Closed-form bounds for a C₂₂H₁₆ hydrocarbon with four hexagons in the Hubbard model

The molecule is C₂₂H₁₆, with the SMILES C=C(c1ccccc1)c1cccc2cc3ccccc3cc12. Its 22 carbons, numbered in that order, have one π orbital each, and the 25 bonds are 1–2–…–8, 9–10–…–22, 2–9, 3–8, 9–22, 13–22 and 15–20. The Hamiltonian is H = −t Σ hᵢⱼ + U Σ nᵢ↑nᵢ↓, where hᵢⱼ = Σσ (c†ᵢσ cⱼσ + h.c.) hops along a bond. Here t = 1 and U = 1, so energies are in units of t.

We bracket E₀, the lowest energy of this finite lattice model with 22 π electrons, from the bond graph and its spectrum. Working figures are rounded, while bounds come from interval arithmetic.

Bounds are rounded outwards (lower ones down, upper ones up), and working figures to the nearest. Gaps and percentages come from the printed bounds, and a percentage after “at least” is rounded down.

The graph is bipartite, with the 11 atoms 1, 3, 5, 7, 9, 11, 13, 15, 17, 19 and 21 on one sublattice and 11 on the other, so by Lieb's theorem the ground state has spin 0. Its adjacency matrix A has no zero eigenvalues, and the eigenvalues are ±x, where y = x² solves y¹¹ − 25y¹⁰ + 265y⁹ − … − 64 = 0. So x = 2.47321, 2.22197, 2, 1.62597, 1.41421, 1.31780, 1 (three times), 0.65746 and 0.36536. Dropping the repulsion gives E₀ ≥ −2Σx ≥ −30.152.

Langer and Mattis's bound splits H − 5.5 by spin, into two copies of Tσ + 0.25Σsᵢ(nᵢσ − ½), where Tσ is one spin's hopping and sᵢ = 2nᵢ,−σ − 1 = ±1 is conserved. With s the diagonal matrix of those signs, each is at least −½tr√(A² + 0.0625 − 0.25(As + sA)). Changing sign on one sublattice reverses only the last term, so by concavity it can be dropped:
E₀ ≥ 5.5 − tr√(A² + 0.0625) ≈ 5.5 − 2(2.4858 + 2.2360 + 2.0156 + 1.6451 + 1.4361 + 1.3413 + 3×1.0308 + 0.7034 + 0.4427) = −25.2968, and the certified bound is E₀ ≥ −25.297.

Counting closed walks avoids the eigenvalues. From tr A² = 50, Jensen's inequality gives E₀ ≥ 5.5 − 22√(25/11 + 0.0625) ≥ −28.120. The graph has 25 bonds, 35 two-bond paths, 49 three-bond paths, seven three-armed stars and four 6-cycles, so tr A⁴ = 2×25 + 4×35 = 190 and tr A⁶ = 2×25 + 12×35 + 6×49 + 12×7 + 12×4 = 896. The Gauss rule with these moments of y = x² has nodes at the roots of 140y² − 851y + 725, 1.0247 and 5.0539, with weights 15.1855 and 6.8145. It can only overestimate √(y + 0.0625), whose fourth derivative is negative, so E₀ ≥ −25.748, which recovers 84% of the 2.823 that Jensen lost.

From above, the free determinant has double occupancy 1/4 on each atom, so E₀ ≤ 5.5 − 2Σx ≤ −24.651.

The free determinant Φ can also be mixed with Σ(nᵢ↑ − ½)(nᵢ↓ − ½)Φ. Φ's bond orders pᵢⱼ = (sign A)ᵢⱼ are 0.830 (1–2), 0.374 (2–3), 0.397 (2–9), 0.617 (3–4), 0.677 (4–5), 0.660 (5–6), 0.674 (9–10), 0.490 (9–22), 0.604 (10–11), 0.725 (11–12), 0.533 (12–13), 0.606 (13–14), 0.488 (13–22), 0.605 (14–15), 0.536 (15–16), 0.487 (15–20), 0.737 (16–17), 0.587 (17–18), 0.736 (18–19), 0.538 (19–20), 0.600 (20–21) and 0.622 (21–22) up to symmetry. Before rounding, they have Σp⁴ = 4.018 over all pairs and Σp³ = 5.971 over bonds. By Wick's theorem the new state has norm² v = (22 + 2×4.018)/16 = 1.877, and lies (30.152 + 2×5.971)/(4v) = 5.607 above Φ. This two-state mixture has about −24.652 + 2.8035 − √(2.8035² + v), and gives E₀ ≤ −24.968.

With the two-state mixture, −25.297 ≤ E₀ ≤ −24.968, a gap of 1.3% of that state's binding energy from separate atoms. A matrix-product state of bond dimension 200 reaches −25.020, so at least 15% of that gap is on the upper side. Redoing the closed-form constructions at other U gives:

U | E₀ ≥ | ≤ free determinant | ≤ two-state mixture | gap to the best of these
0.25 | −28.819 | −28.776 | −28.797 | 0.076%
0.5 | −27.568 | −27.401 | −27.484 | 0.31%
2 | −21.545 | −19.151 | −20.268 | 6.3%
3 | −18.610 | −13.651 | −15.824 | 18%
4 | −16.280 | −8.151 | −11.504 | 42%